The lowest band of a two-dimensional electron in a reversing magnetic field

H = −∂²/∂x² + (−i∂/∂y − A(x))² + V(x) acts in the continuum plane. The field B = A′ is 2 for x < 0, −0.5 for 0 < x < 1.5, −2 for 1.5 < x < 3.5 and 1 for x > 3.5, and A(0) = 0. V is −0.5 for 0 < x < 1.5, and otherwise 0. Enclose E, the bottom of the spectrum.

Bounds are rounded outwards (lower ones down, upper ones up), and the least values of G and the parabolas' minima are rounded down. Gaps come from the printed numbers.

Here A = 2x, −½x, −2x + 2.25 and x − 8.25 in turn. For ψ = e^(iky)f(x), the potential for f is (A − k)² + V, with lowest level E(k). The commutator of the two velocities gives H ≥ B + V ≥ −2. Dropping the field altogether gives −0.104.

From above, take f = 15 + 4x − 4x² on −1.5 < x < 2.5, and 0 elsewhere.
x | ∫f² | ∫f′² | ∫Af² | ∫A²f²
−1.5 to 0 | 1503/10 | 168 | −2619/20 | 12069/70
0 to 1.5 | 3393/10 | 24 | −9531/80 | 63099/1120
1.5 to 2.5 | 848/15 | 448/3 | −220/3 | 10963/105
The best k is ⟨A⟩ ≈ −0.5922, with energy 0.6250 + 0.6100 − 0.3507 − 0.3106 (the last from V), so E ≤ 0.574.

At k = −0.5, for any continuous F, expanding ∫(f′ + Ff)² ≥ 0 bounds E(k) by the least of G = F′ − F² + (A + 0.5)² + V.
x | F | G | least
below −0.5 | −0.4 + 1.4x | 1.49 + 3.12x + 2.04x² | 0.297
−0.5 to −0.25 | −0.48 + 1.24x | 1.2596 + 3.1904x + 2.4624x² | 0.280
−0.25 to 0 | −0.56 + 0.92x | 0.8564 + 3.0304x + 3.1536x² | 0.295
0 to 0.25 | −0.56 + 0.84x | 0.2764 + 0.4408x − 0.4556x² | 0.276
0.25 to 0.5 | −0.54 + 0.76x | 0.2184 + 0.3208x − 0.3276x² | 0.278
0.5 to 0.75 | −0.54 + 0.76x | 0.2184 + 0.3208x − 0.3276x² | 0.274
0.75 to 1 | −0.6 + 0.84x | 0.23 + 0.508x − 0.4556x² | 0.282
1 to 1.25 | −0.76 + x | 0.1724 + 1.02x − 0.75x² | 0.275
1.25 to 1.5 | −1.31 + 1.44x | −0.5261 + 3.2728x − 1.8236x² | 0.280
1.5 to 1.75 | −0.65 + x | 8.14 − 9.7x + 3x² | 0.299
1.75 to 2 | −0.51 + 0.92x | 8.2224 − 10.0616x + 3.1536x² | 0.272
2 to 2.25 | 0.37 + 0.48x | 7.9056 − 11.3552x + 3.7696x² | 0.273
2.25 to 2.5 | 2.98 − 0.68x | −1.9979 − 6.9472x + 3.5376x² | 0.280
2.5 to 2.75 | 9.08 − 3.12x | −78.0039 + 45.6592x − 5.7344x² | 0.304
2.75 to 3 | 19.86 − 7.04x | −393.8971 + 268.6288x − 45.5616x² | 0.272
3 to 3.25 | 16.86 − 6.04x | −282.7371 + 192.6688x − 32.4816x² | 0.349
3.25 to 3.5 | 9.71 − 3.84x | −90.5616 + 63.5728x − 10.7456x² | 0.309
above 3.5 | −6.88 + 0.9x | 13.6281 − 3.116x + 0.19x² | 0.852
So E(−0.5) ≥ 0.272, against an uncertified estimate of 0.403.

Outside −8.75 ≤ k ≤ 4, |A − k| ≥ 4 for 0 ≤ x ≤ 3.5. Any zero of A − k then has 2.5 magnetic lengths of uniform field on each side. Cut out with Neumann ends, that oscillator starts above 0.98|B|, and the potential is higher everywhere else, so E(k) ≥ 0.98. In between, E(k) − k² is a minimum of functions linear in k, so it's concave and lies above its chords. Fine step potentials bound E(k) at each node:
k | E(k) ≥ | parabola below E back to the last node (rounded) | its minimum
−8.75 | 1.999 | – | –
−6.8 | 1.999 | k² + 15.5500k + 61.4990 | 1.048 at −7.78
−5 | 1.739 | k² + 11.6556k + 35.0168 | 1.053 at −5.83
−3.4 | 0.846 | k² + 7.8419k + 15.9484 | 0.574 at −3.92
−2 | 0.999 | k² + 5.5093k + 8.0176 | 0.429 at −2.75
−1.1 | 0.632 | k² + 2.6922k + 2.3834 | 0.571 at −1.35
−0.6 | 0.403 | k² + 1.2420k + 0.7882 | 0.402 at −0.62
−0.5 | 0.402 | k² + 1.0900k + 0.6970 | 0.399 at −0.55
0.1 | 0.749 | k² + 0.9783k + 0.6412 | 0.401 at −0.49
1 | 0.999 | k² − 0.8222k + 0.8212 | 0.652 at 0.41
2.5 | 0.999 | k² − 3.5000k + 3.4990 | 0.436 at 1.75
4 | 0.999 | k² − 6.5000k + 10.9990 | 0.436 at 3.25
The weakest stretch, −0.6 to −0.5, gives E ≥ 0.399.

Finite elements at k = −0.543 give E ≤ 0.401173. Adding nodes where the bound is weakest, with each E(k) bounded to five places:
nodes | weakest k | lower | gap/max abs(B) | seconds
2 | −2.34 | −40 | 20 | 1
4 | 1.00 | −8.1 | 4.3 | 2
7 | 2.50 | −1.3 | 0.85 | 3
11 | −0.61 | 0.390 | 0.0056 | 5
14 | −0.54 | 0.401107 | 3.3e-5 | 5
With 14 nodes, the parabolas stay above the unrounded upper bound outside [−0.6, −0.5], so any minimizing k lies there.

At k = −0.543, ⟨x⟩ ≈ 0.63, ⟨(A − k)²⟩ ≈ 0.228 and E″ ≈ 1.6, and the regions hold 0.1895, 0.7047, 0.1057 and 1.5e-6 of the state (uncertified). The band dips at least 0.598 below the bulk Landau level 1.